Two-dimensional Be₂⁷⁺ at a bond length of 0.4, odd in x and z: bounding the mean inverse distance from a nucleus from both sides by a moment bootstrap

An electron moves in the xz plane around two fixed nuclei on the z axis: A, of charge 4, at z = −0.2, and B, of charge 4, at z = 0.2. Its distances are a from A and b from B. E is the lowest level that is odd in x and z. In atomic units, without the constant Coulomb energy between A and B,
  H = −∇²/2 + V, with V = −4/a − 4/b.
Take it as known from a trial state that E ≤ −5.41254. The trial state's other means are not bounds, however. The task is to bound the mean inverse distance from a nucleus in the exact state, without a basis set.

The configurations are |a − b| ≤ 0.4 ≤ a + b. Let c = (a² + b² − 0.16)/(2ab), the cosine of the angle between the directions to A and B. Also z = (a² − b²)/0.8. The lowest state is unique and has no nodes beyond those that its symmetry forces, so it is χ times a function of a and b that is symmetric in a and b, where χ = xz. As ∇²χ = 0, ∇²(χf) = χΔf, where Δf = ∇²f + 2∇χ·∇f/χ. Then
  |∇a|² = 1, |∇b|² = 1, ∇a·∇b = c, Δa = 2/(5az) + 5/a, Δb = 5/b − 2/(5bz).
The quantity to bound is the mean of O = 1/(2a) + 1/(2b).

Let ψ be the lowest state, ⟨X⟩ the mean of X with weight |ψ|², and g = ∇ ln(ψ/χ). For any function f, ⟨f(H − E)⟩ = 0, which after integrating by parts reads
  ⟨f|g|²/2 + f(V − E) − Δf/4⟩ = 0.
For any vector field Y, integrating by parts gives
  ⟨Y·g + div Y/2⟩ = 0,
where div includes the weight |χ|², so that div(h∇v) = ∇h·∇v + hΔv. Here Y and ∇f must stay bounded near the charges, have no jumps, and grow at most like a power, so that no boundary term is left. The bootstrap keeps a few of these identities, forgets that they come from a wave function, and allows any probability distribution of the configuration and of g that satisfies them. The bound is the most extreme mean of any allowed distribution. An identity that this distribution already satisfies can't improve it alone. One that it violates may not either, if other distributions tie with it. To prove a bound, add the identities with multipliers, so that f and Y become sums. Completing the square in g gives
  ⟨f(V − E) − Δf/4 + div Y/2 − |Y|²/(2f)⟩ ≤ 0, provided that f ≥ 0.
As f ≥ 0, this stays true with E raised to −5.41254. Call the function in these brackets U. Then if O + U ≥ C everywhere, ⟨O⟩ ≥ C, and if O − U ≤ C everywhere, ⟨O⟩ ≤ C. “Proved” means that this was verified rigorously for all configurations by Bernstein subdivision. Proved bounds are rounded outwards. Limits are for ε → 0⁺, and a vanishing probability can still add to a mean that is large there. The distributions are rounded, so they meet even the kept identities only to within about 3% of their terms.

Each round scans a list of 16 simple identities for single additions, taking each f with its matching Y. It also looks for groups, by adding all the identities up to some degree and, if they gain, dropping the least useful in turn. It sets aside additions that gain too little, are numerically doubtful, or would bring more than 6 new identities or 14 in all. Of the rest it keeps the one with the largest estimate of ln(old gap/new gap)/(n + 1), even if another has a better bound. Here n is the number of identities added, and the gap is to the trial state's mean of O. Any other additions shown are picked afterwards, and only if their bounds are worse and don't nearly tie. The tests on the distributions also come afterwards, and play no part in the choice.

First the lower bound. Start with (1) and (2):
  (1) f = 1: ⟨|g|²⟩/2 − 4⟨1/a⟩ − 4⟨1/b⟩ − E = 0.
  (2) Y = ∇a + ∇b: ⟨∇a·g⟩ + ⟨∇b·g⟩ + ⟨1/(az)⟩/5 − ⟨1/(bz)⟩/5 + 5⟨1/a⟩/2 + 5⟨1/b⟩/2 = 0.
With f = 0.158 and Y = 0.09∇a + 0.09∇b, ⟨O⟩ ≥ 0.75 is proved.
The allowed distribution with the smallest ⟨O⟩ is about this one (computed), which no wave function has:
  probability 1 at a = 1/ε + 0.4, b = 1/ε (far away, on the axis, on the side of B), with g = −0.57∇a − 0.57∇b
  probability 1.5ε at a = 0.4 + ε, b = ε (at B), with g = −0.57∇a − 0.57∇b

Round 1. Some of the candidate identities, tested on this distribution with E = −5.41254:
  (3) f = a + b: ⟨(a + b)|g|²⟩/2 − ⟨1/(az)⟩/10 + ⟨1/(bz)⟩/10 − 5⟨1/a⟩/4 − 5⟨1/b⟩/4 − 8 − 4⟨a/b⟩ − 4⟨b/a⟩ − E⟨a + b⟩ = 0.
    Here the left side tends to +∞.
  (4) Y = a∇b + b∇a: ⟨b∇a·g⟩ + ⟨a∇b·g⟩ − ⟨a/(bz)⟩/5 + ⟨b/(az)⟩/5 + 5⟨a/b⟩/2 + 5⟨b/a⟩/2 + ⟨c⟩ = 0.
    Here the left side tends to −∞.
  (5) f = a² + b²: ⟨(a² + b²)|g|²⟩/2 − 6 − 4⟨a²/b⟩ − 4⟨a⟩ − 4⟨b²/a⟩ − 4⟨b⟩ − E⟨a² + b²⟩ = 0.
    Here the left side tends to +∞.
  (6) Y = a²∇b + b²∇a: ⟨b²∇a·g⟩ + ⟨a²∇b·g⟩ − ⟨a²/(bz)⟩/5 + ⟨b²/(az)⟩/5 + 5⟨a²/b⟩/2 + 5⟨b²/a⟩/2 + ⟨ac⟩ + ⟨bc⟩ = 0.
    Here the left side tends to −∞.
  (7) Y = a²∇a + b²∇b: ⟨a²∇a·g⟩ + ⟨b²∇b·g⟩ + ⟨a/z⟩/5 − ⟨b/z⟩/5 + 7⟨a⟩/2 + 7⟨b⟩/2 = 0.
    Here the left side tends to −∞.
  (8) Y = a∇a + b∇b: ⟨a∇a·g⟩ + ⟨b∇b·g⟩ + 6 = 0.
    Here the left side tends to −∞.
  (9) f = ab: ⟨ab|g|²⟩/2 + ⟨a/(bz)⟩/10 − ⟨b/(az)⟩/10 − 5⟨a/b⟩/4 − 5⟨b/a⟩/4 − 4⟨a⟩ − 4⟨b⟩ − ⟨c⟩/2 − E⟨ab⟩ = 0.
    Here the left side tends to +∞.
  (10) Y = ab∇a + ab∇b: ⟨ab∇a·g⟩ + ⟨ab∇b·g⟩ − ⟨a/z⟩/5 + ⟨b/z⟩/5 + ⟨a(6 + c)⟩/2 + ⟨b(6 + c)⟩/2 = 0.
    Here the left side tends to −∞.
  (11) f = a³ + b³: ⟨(a³ + b³)|g|²⟩/2 − 3⟨a/z⟩/10 + 3⟨b/z⟩/10 − 21⟨a⟩/4 − 21⟨b⟩/4 − 4⟨a³/b⟩ − 4⟨a²⟩ − 4⟨b³/a⟩ − 4⟨b²⟩ − E⟨a³ + b³⟩ = 0.
    Here the left side tends to +∞.
  (12) Y = a³∇b + b³∇a: ⟨b³∇a·g⟩ + ⟨a³∇b·g⟩ − ⟨a³/(bz)⟩/5 + ⟨b³/(az)⟩/5 + 5⟨a³/b⟩/2 + 5⟨b³/a⟩/2 + 3⟨a²c⟩/2 + 3⟨b²c⟩/2 = 0.
    Here the left side tends to −∞.
  (13) Y = a³∇a + b³∇b: ⟨a³∇a·g⟩ + ⟨b³∇b·g⟩ + ⟨a²/z⟩/5 − ⟨b²/z⟩/5 + 4⟨a²⟩ + 4⟨b²⟩ = 0.
    Here the left side tends to −∞.
Adding identities to those kept so far would give (computed):
  (5), (6) and (7): ⟨O⟩ ≥ 1.23
  (3), (4) and (8): ⟨O⟩ ≥ 1.36
  (9) and (10): ⟨O⟩ ≥ 1.19
  (11), (12) and (13): ⟨O⟩ ≥ 1.13
Keep (3), (4) and (8). Leaving one of them out would give, for example (computed):
  (3) and (4) alone: ⟨O⟩ ≥ 1.19
  (3) and (8) alone: ⟨O⟩ ≥ 1.19
With f = −0.1332 + 0.3892a + 0.3892b and Y = (−0.2 + 0.64a + 0.64b)∇a + (−0.2 + 0.64a + 0.64b)∇b, ⟨O⟩ ≥ 1.357 is proved.

Round 2. Some of the candidate identities:
  (14) f = a²b + ab²: ⟨(a²b + ab²)|g|²⟩/2 + ⟨a²/(bz)⟩/10 + ⟨a/z⟩/5 − ⟨b²/(az)⟩/10 − ⟨b/z⟩/5 − 5⟨a²/b⟩/4 − ⟨a(3 + c)⟩ − 5⟨b²/a⟩/4 − ⟨b(3 + c)⟩ − 4⟨a²⟩ − 8⟨ab⟩ − 4⟨b²⟩ − E⟨a²b + ab²⟩ = 0.
  (15) Y = a²b∇b + ab²∇a: ⟨ab²∇a·g⟩ + ⟨a²b∇b·g⟩ − ⟨a²/z⟩/5 + ⟨b²/z⟩/5 + 3⟨a²⟩ + 3⟨b²⟩ + 2⟨abc⟩ = 0.
  (16) Y = a²b∇a + ab²∇b: ⟨a²b∇a·g⟩ + ⟨ab²∇b·g⟩ + 7⟨ab⟩ + ⟨a²c⟩/2 + ⟨b²c⟩/2 = 0.
Adding identities to those kept so far would give (computed):
  (14), (15) and (16): ⟨O⟩ ≥ 1.393
  (9) and (10): no gain (meaning under about 1% of what is left to gain)
  (5), (6) and (7): ⟨O⟩ ≥ 1.406
Keep (5), (6) and (7). Leaving one of them out would give, for example (computed):
  (5) and (7) alone: no gain
  (5) and (6) alone: ⟨O⟩ ≥ 1.398
With f = −0.05656 + 0.4507a + 0.4507b + 0.0031a² + 0.0031b² and Y = (−0.017 + 0.88a + 0.59b − 0.2a² + 0.21b²)∇a + (−0.017 + 0.59a + 0.88b + 0.21a² − 0.2b²)∇b, ⟨O⟩ ≥ 1.4062 is proved.
The allowed distribution with the smallest ⟨O⟩ is about this one (computed), which no wave function has:
  probability 0.728 at a = 1.21, b = 0.93 (on the side of B), with g = −1.62∇a − 1.8∇b
  probability 0.24 at a = 0.56, b = 0.3 (on the side of B), with g = −1.83∇a − 1.88∇b
  probability 0.032 at a = 0.63, b = 0.23 (on the axis, on the side of B), with g = −1.82∇a − 1.89∇b
  probability 0.047ε² at a = 1/ε + 0.4, b = 1/ε (far away, on the axis, on the side of B), with g = −1.61∇a − 1.61∇b

Round 3. Some of the candidate identities, tested on this distribution with E = −5.41254:
  (9) as above.
    Here the left side is 5.22 + 0.31 − 0.12 − 1.85 − 0.87 − 4.14 − 3.03 − 0.45 + 4.93 ≈ 0.00.
  (10) as above.
    Here the left side is −3.05 − 3.05 − 0.34 + 0.24 + 3.59 + 2.63 ≈ 0.02.
  (14) as above.
    Here the left side tends to +∞.
  (16) as above.
    Here the left side tends to −∞.
  (15) as above.
    Here the left side tends to −∞.
Adding identities to those kept so far would give (computed):
  (9) and (10): no gain
  (14), (15) and (16): ⟨O⟩ ≥ 1.4101
Keep (14), (15) and (16). Leaving one of them out would give, for example (computed):
  (14) and (16) alone: ⟨O⟩ ≥ 1.4100
  (14) and (15) alone: ⟨O⟩ ≥ 1.4100
With f = −0.02486 + 0.49881a + 0.49881b − 0.0282a² − 0.0282b² + 0.003a²b + 0.003ab² and Y = (0.0903 + 0.88a + 0.656b − 0.23a² + 0.185b² − 0.02a²b + 0.02ab²)∇a + (0.0903 + 0.656a + 0.88b + 0.185a² − 0.23b² + 0.02a²b − 0.02ab²)∇b, ⟨O⟩ ≥ 1.41009 is proved.
One more round was tried, but did not end in a better proved bound.

Now the upper bound. Start with (1) and (2).
With f = 0.17 and Y = 0.8∇a + 0.8∇b, ⟨O⟩ ≤ 6.7 is proved.
The allowed distribution with the largest ⟨O⟩ is about this one (computed), which no wave function has:
  probability 1 at a = 1/ε + 0.4, b = 1/ε (far away, on the axis, on the side of B), with g = −4.71∇a − 4.71∇b
  probability 13ε at a = 0.4 + ε, b = ε (at B), with g = −4.71∇a − 4.71∇b

Round 1. Some of the candidate identities, tested on this distribution with E = −5.41254:
  (3) as above.
    Here the left side tends to +∞.
  (9) as above.
    Here the left side tends to +∞.
  (10) as above.
    Here the left side tends to −∞.
Adding identities to those kept so far would give (computed):
  (3): ⟨O⟩ ≤ 2.7
  (9) and (10): ⟨O⟩ ≤ 3.1
Keep (3). With f = 0.23 + 0.15a + 0.15b and Y = 1.2∇a + 1.2∇b, ⟨O⟩ ≤ 2.76 is proved.
The allowed distribution with the largest ⟨O⟩ is about this one (computed), which no wave function has:
  probability 1 at a = 0.81, b = 0.41 (on the axis, on the side of B), with g = −2.91∇a − 2.91∇b
  probability 1.7ε at a = 0.4 + ε, b = ε (at B), with g = −4.14∇a − 4.14∇b

Round 2. Some of the candidate identities, tested on this distribution with E = −5.41254:
  (4) as above.
    Here the left side is −2.39 − 4.71 − 1.33 + 0.17 + 6.64 + 1.27 + 1.00 ≈ 0.65.
  (5) as above.
    Here the left side is 14.0 − 6.0 − 7.5 − 3.2 − 0.8 − 1.6 + 4.5 ≈ −0.6.
  (6) as above.
    Here the left side is −0.98 − 3.82 − 0.80 + 0.07 + 4.68 + 0.52 + 0.81 + 0.41 ≈ 0.89.
  (7) as above.
    Here the left side is −3.82 − 0.98 + 0.27 − 0.13 + 2.84 + 1.44 ≈ −0.38.
  (8) as above.
    Here the left side is −4.71 − 2.39 + 6.00 ≈ −1.10.
Adding identities to those kept so far would give (computed):
  (4): ⟨O⟩ ≤ 2.24
  (5), (6) and (7): ⟨O⟩ ≤ 2.33
  (8): ⟨O⟩ ≤ 2.45
Keep (4). With f = 0.149 + 0.26a + 0.26b and Y = (0.9 + 0.6b)∇a + (0.9 + 0.6a)∇b, ⟨O⟩ ≤ 2.25 is proved.
The allowed distribution with the largest ⟨O⟩ is about this one (computed), which no wave function has:
  probability 0.89 at a = 0.85, b = 0.45 (on the axis, on the side of B), with g = −2.4∇a − 2.9∇b
  probability 0.11 at a = 0.3, b = 0.1 (between A and B, on the side of B), with g = −3.79∇a − 4.27∇b

Round 3. Some of the candidate identities, tested on this distribution with E = −5.41254:
  (11) as above.
    Here the left side is 8.82 − 0.45 + 0.22 − 4.14 − 2.16 − 4.98 − 2.61 − 0.38 − 0.73 + 3.41 ≈ −3.00.
  (12) as above.
    Here the left side is −0.43 − 2.90 − 0.43 + 0.03 + 3.11 + 0.24 + 0.95 + 0.27 ≈ 0.84.
  (13) as above.
    Here the left side is −2.90 − 0.43 + 0.22 − 0.06 + 2.61 + 0.73 ≈ 0.17.
  (8) as above.
    Here the left side is −3.99 − 2.13 + 6.00 ≈ −0.12.
  (9) as above.
    Here the left side is 4.78 + 0.59 − 0.11 − 2.51 − 0.63 − 3.16 − 1.65 − 0.39 + 1.86 ≈ −1.22.
  (10) as above.
    Here the left side is −1.80 − 1.81 − 0.30 + 0.15 + 2.73 + 1.43 ≈ 0.40.
  (14) as above.
    Here the left side is 6.22 + 0.32 + 0.30 − 0.04 − 0.15 − 1.91 − 3.09 − 0.27 − 1.62 − 2.61 − 2.75 − 0.73 + 2.40 ≈ −3.93.
  (16) as above.
    Here the left side is −1.53 − 0.81 + 2.41 + 0.32 + 0.09 ≈ 0.48.
  (5) as above.
    Here the left side is 11.6 − 6.0 − 6.1 − 3.2 − 0.9 − 1.6 + 4.5 ≈ −1.7.
  (6) as above.
    Here the left side is −0.95 − 3.41 − 0.64 + 0.07 + 3.82 + 0.54 + 0.72 + 0.39 ≈ 0.54.
  (7) as above.
    Here the left side is −3.40 − 0.96 + 0.30 − 0.15 + 2.76 + 1.44 ≈ −0.01.
Adding identities to those kept so far would give (computed):
  (11), (12) and (13): ⟨O⟩ ≤ 2.19
  (8): ⟨O⟩ ≤ 2.17
  (9), (10), (14) and (16): ⟨O⟩ ≤ 1.63
  (5), (6) and (7): ⟨O⟩ ≤ 2.18
  (9) and (10): no gain
Keep (9), (10), (14) and (16). Leaving one of them out would give, for example (computed):
  (9), (10) and (14) alone: ⟨O⟩ ≤ 1.79
  (9), (14) and (16) alone: ⟨O⟩ ≤ 1.86
With f = 0.164 + 1.074a + 1.074b − 3ab + 0.5a²b + 0.5ab² and Y = (1.96 − 0.08b − 2.3ab + a²b)∇a + (1.96 − 0.08a − 2.3ab + ab²)∇b, ⟨O⟩ ≤ 1.64 is proved.

Round 4. Adding identities to those kept so far would give (computed):
  (8): no gain
  (6): ⟨O⟩ ≤ 1.613
  (5), (6) and (7): ⟨O⟩ ≤ 1.576
  (7): no gain
Keep (5), (6) and (7). Leaving one of them out would give, for example (computed):
  (5) and (7) alone: ⟨O⟩ ≤ 1.590
  (5) and (6) alone: ⟨O⟩ ≤ 1.605
With f = 0.111 + 1.367a + 1.367b − a² − 1.8ab − b² + 0.66a²b + 0.66ab² and Y = (1.93 + 0.7b − 2a² − 0.6ab − b² + 1.6a²b)∇a + (1.93 + 0.7a − a² − 0.6ab − 2b² + 1.6ab²)∇b, ⟨O⟩ ≤ 1.582 is proved.

Together, 1.41009 ≤ ⟨O⟩ ≤ 1.582.